Local energies of the spin-(½, 1) XXZ chain with single-ion anisotropy

Each cell n ∈ ℤ has spins aₙ and bₙ of lengths ½ and 1 (ħ = 1), and

H = Σₙ [aˣₙbˣₙ + aʸₙbʸₙ + bˣₙaˣₙ₊₁ + bʸₙaʸₙ₊₁ − 0.5 (aᶻₙbᶻₙ + bᶻₙaᶻₙ₊₁) + (bᶻₙ)²].

Bound the ground-state energy per cell, e, by Barta's inequality with Jastrow functions.

Bounds are rounded outwards (lower ones down, upper ones and ⟨H⟩ up), but values after ≈ are rounded to the nearest. Gaps come from the printed bounds.

Turning every aₙ by π about z leaves no positive off-diagonal element. The ground state is then nonnegative, so for any ψ > 0, e is an average of the local energy Hψ/ψ per cell over configurations, and at least its minimum. For spins of length s and z component m, put ψ = φ Π √binomial(2s, s + m). A step from m to m ± 1 then contributes s ∓ m in place of a square root. A pattern lists the sites in the order a₁, b₁, a₂, … and repeats. In patterns, +, 0 and − are m = 1, 0 and −1.

For φ = 1 the local energy is 0.5 on ↑+, −1 on ↑0, −0.5 on ↑−, −0.25 on ↑+↑0 and −0.75 on ↑0↑−, and a search of all patterns finds nothing lower than −1.

For φ = Πₙ u^((bᶻₙ)²), lowering aᶻₙ and raising bᶻₙ multiplies φ by u^(2bᶻₙ + 1); lowering bᶻₙ and raising aᶻₙ₊₁, by u^(−2bᶻₙ + 1) (with the values before the move).

pattern | local energy | at u = 6/7
↑+ | 0.5 | 0.5000
↑0 | −u | −0.8571
↑− | 1.5 − 2u⁻¹ | −0.8333
↑+↑0 | 0.25 − 0.5u | −0.1786
↑0↑− | 0.75 − u⁻¹ − 0.5u | −0.8452

Each piece of the local energy depends on at most two consecutive spins, so a configuration is a path through overlapping words, and the lowest is a cycle. The table shows a few, including the lowest from a search of them all, the pattern ↑0, so e ≥ −6/7 ≈ −0.8571.

A matrix-product state of bond dimension 32 gives e ≤ −0.722. Each row below optimizes one factor for every product of z components of its type and of even degree. Distances count places in the order above. The factors printed above were simplified, so a row of the same type can do better. A gap is the distance to −0.722 as a fraction of that bound's depth below the infinite-temperature energy of 2/3.

products | factors | e ≥ | gap | some lowest patterns | ⟨H⟩ in ψ | time
one site | 1 | −0.851 | 9.3% | ↓+, ↓0 | −0.567 | 0.01 s
pairs, distance ≤ 1 | 3 | −0.814 | 6.6% | ↑+↓−, ↑0↓0, ↑−↓+ | −0.657 | 0.01 s
pairs, distance ≤ 2 | 5 | −0.792 | 5.0% | ↑+↓−, ↑0↑−, ↑0↓0 | −0.651 | 0.02 s
pairs, distance ≤ 3 | 7 | −0.760 | 2.7% | ↑0↓0, ↑0↑0↓0↓0, ↑0↑−↑0↓+↓0↓0 | −0.695 | 0.03 s
pairs, distance ≤ 4 | 9 | −0.750 | 2.0% | ↑0↑−, ↑0↓0, ↓+↓0 | −0.700 | 0.1 s
degree ≤ 4, distance ≤ 2 | 9 | −0.792 | 5.0% | ↑+↓−, ↑0↑−, ↑0↓0 | −0.643 | 0.04 s
degree ≤ 4, distance ≤ 3 | 19 | −0.757 | 2.5% | ↑0↓0, ↑+↑+↓−↓−, ↑+↑−↓−↓+ | −0.700 | 0.2 s

So local energies and that state give −0.750 ≤ e ≤ −0.722. The lower bound comes from the optimized factors of the row “pairs, distance ≤ 4”, by a separate certificate that is not printed. For comparison, locally translation-invariant density matrices on seven spins give e ≥ −0.740 (2 s), a gap of 0.018, which is 1.6 times narrower than the 0.028 of local energies. Altogether, with those density matrices, −0.740 ≤ e ≤ −0.722.